A sum of squares for spinless fermions on an open chain of six sites

The c are fermion operators, and n = c†c. There are N particles. Enclose the lowest eigenvalue E₀ of
  (a) H = 4n₁n₂ + 4n₂n₃ − 2n₃n₄ + 4n₄n₅ + 4n₅n₆ − (c†₁c₂ + 2c†₂c₃ + c†₃c₄ + 2c†₄c₅ + c†₅c₆ + h.c.); N = 3
  (b) H = 4n₁n₂ + 4n₂n₃ + 4n₃n₄ + 4n₄n₅ + 4n₅n₆ − (2c†₁c₂ + c†₂c₃ + 2c†₃c₄ + c†₄c₅ + 2c†₅c₆ + h.c.); N = 2

Bounds are rounded outwards (lower ones down, upper ones up). Unless stated otherwise, percentages come from the rounded numbers as printed.

(a) The aim is to write the energy as a constant plus squares A†A, whose means cannot be negative. H is unchanged by complex conjugation and the site permutation (1 6)(2 5)(3 4). Average the ground state over the group that these generate, and write ≃ between operators that then have equal means. Then H ≃ −4c†₁c₂ − 8c†₂c₃ − 2c†₃c₄ + 8n₁n₂ + 8n₂n₃ − 2n₃n₄. Take
  A₁ = 5 + 2n₄ − 9n₅ − 4n₆ − 8c†₄c₅ + 4c†₅c₄ − 4n₅n₆
    A₁†A₁ = 25 + 40n₄ + 55n₅ − 24n₆ − 116n₄n₅ − 16n₄n₆ + 152n₅n₆ − 16n₄n₅n₆ − (72c†₄c₅ + h.c.) ≃ 25 − 24n₁ + 55n₂ + 40n₃ − 144c†₂c₃ + 152n₁n₂ − 16n₁n₃ − 116n₂n₃ − 16n₁n₂n₃
  A₂ = 2c†₂c₁ − 9n₂n₃
    A₂†A₂ = 4n₁ − 4n₁n₂ + 81n₂n₃ − (18n₃c†₁c₂ + h.c.) ≃ 4n₁ − 4n₁n₂ + 81n₂n₃ − 36n₃c†₁c₂
  A₃ = n₃ − n₄ − c†₃c₄ + c†₄c₃ (a G condition, as squares of one-body operators are called)
    A₃†A₃ = 2n₃ + 2n₄ − 4n₃n₄ − (2c†₃c₄ + h.c.) ≃ 4n₃ − 4c†₃c₄ − 4n₃n₄
  A₄ = 5c†₄c†₅ + 2c†₄c†₆ (a Q condition, as squares of pairs c†c† are called)
    A₄†A₄ = 29 − 29n₄ − 25n₅ − 4n₆ + 25n₄n₅ + 4n₄n₆ − (10c†₅c₆ − 10n₄c†₅c₆ + h.c.) ≃ 29 − 4n₁ − 25n₂ − 29n₃ − 20c†₁c₂ + 4n₁n₃ + 25n₂n₃ + 20n₃c†₁c₂
  (Σn − 3) ≃ −3 + 2n₁ + 2n₂ + 2n₃, whose mean is 0
Let W = 5A₁†A₁ + 10A₂†A₂ + 45A₃†A₃ + 18A₄†A₄ + 76(Σn − 3), and compare it with the energy term by term:
operator | coefficient in W | in 90H
c†₁c₂ | 18·(−20) = −360 | −360
c†₂c₃ | 5·(−144) = −720 | −720
c†₃c₄ | 45·(−4) = −180 | −180
n₁n₂ | 5·152 + 10·(−4) = 720 | 720
n₂n₃ | 5·(−116) + 10·81 + 18·25 = 680 | 720
n₃n₄ | 45·(−4) = −180 | −180
n₃ | 5·40 + 45·4 + 18·(−29) + 76·2 = 10 | 0
n₂ | 5·55 + 18·(−25) + 76·2 = −23 | 0
n₁ | 5·(−24) + 10·4 + 18·(−4) + 76·2 = 0 | 0
n₁n₃ | 5·(−16) + 18·4 = −8 | 0
n₁n₂n₃ | 5·(−16) = −80 | 0
n₃c†₁c₂ | 10·(−36) + 18·20 = 0 | 0
1 | 5·25 + 18·29 + 76·(−3) = 419 | 0
So 90H ≃ W − 419 + 23n₂ − 10n₃ + 8n₁n₃ + 40n₂n₃ + 80n₁n₂n₃. As ⟨W⟩ ≥ 0 and products of n's have means in [0, 1] and the other terms in [−½, ½], E₀ ≥ (−419 − 10)/90 = −143/30 ≥ −4.7667.

For an upper bound, take the product (unnormalized; a ket lists its sites' occupations, and its own creation operators stand in the order of those sites):
  |100⟩ + 3|010⟩ + 4|001⟩ on sites 1, 2 and 3, with ⟨c†₁c₂⟩ = 3/26, ⟨c†₂c₃⟩ = 6/13, ⟨n₁n₂⟩ = ⟨n₂n₃⟩ = 0, ⟨n₃⟩ = 8/13
  |110⟩ + 6|101⟩ + 2|011⟩ on sites 4, 5 and 6, with ⟨c†₄c₅⟩ = 12/41, ⟨c†₅c₆⟩ = 6/41, ⟨n₄⟩ = 37/41, ⟨n₄n₅⟩ = 1/41, ⟨n₅n₆⟩ = 4/41
The blocks are created one after another. Between two of them, hopping has mean 0, and densities are independent. This gives −2·(3/26) − 4·(6/13) − 4·(12/41) − 2·(6/41) = −1887/533 from the hopping and −2·(8/13)·(37/41) + 4·(1/41) + 4·(4/41) = −332/533 from the interaction. So ⟨H⟩ = −2219/533 ≤ −4.1632.

Hence −4.7667 ≤ E₀ ≤ −4.1632, a gap of 17% of the energy that the trial state gains by hopping (3.540). Numerically (uncertified) E₀ ≈ −4.3153, so the lower bound has 75% of the slack. Of the unrounded lower bound's slack in the ground state, in shares rounded to add up, the squares in turn hold 11%, 7%, 49%, 2%, and the leftover terms 31%.

(b) Average as before. Then H ≃ −8c†₁c₂ − 4c†₂c₃ − 4c†₃c₄ + 8n₁n₂ + 8n₂n₃ + 4n₃n₄. Take
  A₁ = c₃ + c₄ − 10c₅ + 10c₆ − n₃c₄ − n₄c₃
    A₁†A₁ = n₃ + n₄ + 100n₅ + 100n₆ − 2n₃n₄ + (c†₃c₄ − 10c†₃c₅ + 10c†₃c₆ − 10c†₄c₅ + 10c†₄c₆ − 100c†₅c₆ + 10n₃c†₄c₅ − 10n₃c†₄c₆ + 10n₄c†₃c₅ − 10n₄c†₃c₆ + h.c.) ≃ 100n₁ + 100n₂ + 2n₃ − 200c†₁c₂ + 20c†₁c₃ + 20c†₁c₄ − 20c†₂c₃ − 20c†₂c₄ + 2c†₃c₄ − 2n₃n₄ − 20n₃c†₁c₄ + 20n₃c†₂c₄ − 20n₄c†₁c₃ + 20n₄c†₂c₃
  A₂ = 4c†₃ + 4c†₄ + 7c†₅ + 5c†₆ − 4n₃c†₄ − 4n₄c†₃
    A₂†A₂ = 106 − 32n₃ − 32n₄ − 49n₅ − 25n₆ + 32n₃n₄ − (28c†₃c₅ + 20c†₃c₆ + 28c†₄c₅ + 20c†₄c₆ + 35c†₅c₆ − 28n₃c†₄c₅ − 20n₃c†₄c₆ − 28n₄c†₃c₅ − 20n₄c†₃c₆ + h.c.) ≃ 106 − 25n₁ − 49n₂ − 64n₃ − 70c†₁c₂ − 40c†₁c₃ − 40c†₁c₄ − 56c†₂c₃ − 56c†₂c₄ + 32n₃n₄ + 40n₃c†₁c₄ + 56n₃c†₂c₄ + 40n₄c†₁c₃ + 56n₄c†₂c₃
  A₃ = 5n₄ − 4c†₄c₃ − 2c†₄c₅ (a G condition)
    A₃†A₃ = 16n₃ + 25n₄ + 4n₅ − 16n₃n₄ − 4n₄n₅ − (20c†₃c₄ − 8c†₃c₅ + 10c†₄c₅ + 8n₄c†₃c₅ + h.c.) ≃ 4n₂ + 41n₃ − 20c†₂c₃ + 16c†₂c₄ − 40c†₃c₄ − 4n₂n₃ − 16n₃n₄ − 16n₃c†₂c₄
  A₄ = n₃ − 2c†₃c₂ + 8n₃n₄
    A₄†A₄ = 4n₂ + n₃ − 4n₂n₃ + 80n₃n₄ − (2c†₂c₃ + 16n₄c†₂c₃ + h.c.) ≃ 4n₂ + n₃ − 4c†₂c₃ − 4n₂n₃ + 80n₃n₄ − 32n₄c†₂c₃
  (Σn − 2) ≃ −2 + 2n₁ + 2n₂ + 2n₃, whose mean is 0
Let W = 2A₁†A₁ + A₂†A₂ + 6A₃†A₃ + 3A₄†A₄ − 94(Σn − 2):
operator | in W | in 60H
c†₁c₂ | 2·(−200) − 70 = −470 | −480
c†₂c₃ | 2·(−20) − 56 + 6·(−20) + 3·(−4) = −228 | −240
c†₃c₄ | 2·2 + 6·(−40) = −236 | −240
n₁n₂ | 0 | 480
n₂n₃ | 6·(−4) + 3·(−4) = −36 | 480
n₃n₄ | 2·(−2) + 32 + 6·(−16) + 3·80 = 172 | 240
n₂ | 2·100 − 49 + 6·4 + 3·4 − 94·2 = −1 | 0
c†₂c₄ | 2·(−20) − 56 + 6·16 = 0 | 0
n₃c†₂c₄ | 2·20 + 56 + 6·(−16) = 0 | 0
n₄c†₂c₃ | 2·20 + 56 + 3·(−32) = 0 | 0
n₁ | 2·100 − 25 − 94·2 = −13 | 0
c†₁c₄ | 2·20 − 40 = 0 | 0
n₃c†₁c₄ | 2·(−20) + 40 = 0 | 0
c†₁c₃ | 2·20 − 40 = 0 | 0
n₄c†₁c₃ | 2·(−20) + 40 = 0 | 0
n₃ | 2·2 − 64 + 6·41 + 3 − 94·2 = 1 | 0
1 | 106 − 94·(−2) = 294 | 0
So 60H ≃ W − 294 + 13n₁ + n₂ − n₃ − 10c†₁c₂ − 12c†₂c₃ − 4c†₃c₄ + 480n₁n₂ + 516n₂n₃ + 68n₃n₄. Thus E₀ ≥ (−294 − 1 − 5 − 6 − 2)/60 = −77/15 ≥ −5.1334.

For an upper bound, take the state:
  2|101000⟩ + 3|100100⟩ + 5|100010⟩ + 4|100001⟩ + |011000⟩ + 3|010100⟩ + 6|010010⟩ + 5|010001⟩ + 3|001010⟩ + 3|001001⟩ + |000110⟩ + 2|000101⟩ on sites 1, 2, 3, 4, 5 and 6, with ⟨c†₁c₂⟩ = ⟨c†₅c₆⟩ = 61/148, ⟨c†₂c₃⟩ = ⟨c†₄c₅⟩ = 33/148, ⟨c†₃c₄⟩ = 9/74, ⟨n₁n₂⟩ = ⟨n₃n₄⟩ = ⟨n₅n₆⟩ = 0, ⟨n₂n₃⟩ = ⟨n₄n₅⟩ = 1/148
This gives −8·(61/148) − 4·(33/148) − 4·(9/74) = −173/37 from the hopping and 8·(1/148) = 2/37 from the interaction. So ⟨H⟩ = −171/37 ≤ −4.6216.

Hence −5.1334 ≤ E₀ ≤ −4.6216, a gap of 11% of the energy that the trial state gains by hopping (4.676). Numerically E₀ ≈ −4.6745, so the lower bound has 90% of the slack. The squares hold 4%, 16%, 10%, 8%, and the leftover terms 62%.